An electron around a charged core in a spherical shell with a Robin wall: local-energy bounds

In effective atomic units, H = −½∇² + 1/r acts in the 3D continuum region 1 < r < 2, with ψ = 0 at r = 1 and ∂ψ/∂r = −2ψ at r = 2. Bound E, the lowest level with ℓ = 1, from both sides. Levels are counted within that sector.

Bounds, including intermediate ones, are rounded outwards (lower ones down, upper ones up). Gaps and shortfalls come from the printed numbers.

Since 1/r ≥ 0.5, and the lowest level without it is at least 2.752, E ≥ 3.252.

Put r = 1 + x and write the radial function as f(x)/r. On 0 < x < 1,
  Hf = [−(1 + 2x + x²)f″ + (4 + 2x)f]/(2 + 4x + 2x²).
The boundary conditions are f(0) = 0 and f′(1) = −(3/2)f(1). If f > 0 inside, E lies between the extremes of the local energy e = Hf/f (Barta). For e to stay finite, f needs f″(0) = 0.

Degree 3 allows:
  f = x(9 − 5x²) = 9x − 5x³,
  f′ = 9 − 15x²,
  f″ = −30x,
  (2 + 4x + 2x²)·Hf = 66x + 78x² + 10x³ − 10x⁴,
  e = (33 + 39x + 5x² − 5x³)/(9 + 18x + 4x² − 10x³ − 5x⁴).
Expand both polynomials in x^j(1 − x)^(4 − j):
j | numerator | denominator | ratio
0 | 33 | 9 | 3.67
1 | 171 | 54 | 3.17
2 | 320 | 112 | 2.86
3 | 254 | 88 | 2.89
4 | 72 | 16 | 4.50
The denominators are positive, so f has no other zero and e is a weighted mean of the ratios. Rows 2 and 4, rounded outwards, prove 2.85 ≤ E ≤ 4.50.

Degree 6 does better:
  f = x(44 − 20x² − 22x³ + 19x⁴ − 3x⁵) = 44x − 20x³ − 22x⁴ + 19x⁵ − 3x⁶,
  f′ = 44 − 60x² − 88x³ + 95x⁴ − 18x⁵,
  f″ = −120x − 264x² + 380x³ − 90x⁴,
  (2 + 4x + 2x²)·Hf = 296x + 592x² + 188x³ − 534x⁴ − 168x⁵ + 116x⁶ − 6x⁷,
  e = (148 + 296x + 94x² − 267x³ − 84x⁴ + 58x⁵ − 3x⁶)/(44 + 88x + 24x² − 62x³ − 45x⁴ + 13x⁵ + 13x⁶ − 3x⁷).
Expand both polynomials in x^j(1 − x)^(7 − j):
j | numerator | denominator | ratio
0 | 148 | 44 | 3.3636
1 | 1332 | 396 | 3.3636
2 | 4978 | 1476 | 3.3726
3 | 9823 | 2918 | 3.3663
4 | 10888 | 3247 | 3.3532
5 | 6692 | 1990 | 3.3628
6 | 2075 | 612 | 3.3905
7 | 242 | 72 | 3.3611
Rows 4 and 6, rounded outwards, prove 3.3532 ≤ E ≤ 3.3906. Subdivision sharpens that to 3.3611 ≤ E ≤ 3.3734, with e least at x = 1.

The next level in the sector is Δ ≈ 10.3 higher. Polynomials fitted to flatten e about a numerical solution's energy, checked exactly, give:
degree | lower | upper | gap/Δ | seconds
5 | 3.320 | 3.410 | 0.0087 | 0.007
7 | 3.3664 | 3.3688 | 2.3e-4 | 0.01
9 | 3.36754 | 3.36768 | 1.4e-5 | 0.02
11 | 3.3676047 | 3.3676103 | 5.4e-7 | 0.02

At E ≈ 3.368 the eigenfunction's series begins x − 0.456x³ − 0.5x⁴ + 0.462x⁵, and f/44 begins x − 0.455x³ − 0.5x⁴ + 0.432x⁵. The printed f of degree 6 has ⟨r⟩ ≈ 1.655, against 1.655 for the eigenfunction (both uncertified). Its bounds are 0.0012 Δ apart, while its mean energy is only 5.9e-8 Δ above E (from unrounded values). The comparison bound falls short of the best upper bound by 0.011 Δ (potential's minimum).

Local-energy bounds on the same level as the outer wall moves:
outer wall's r | lower | upper
1.7 | 5.353 | 5.354
1.9 | 3.848 | 3.849
2 | 3.367 | 3.368
2.3 | 2.440 | 2.441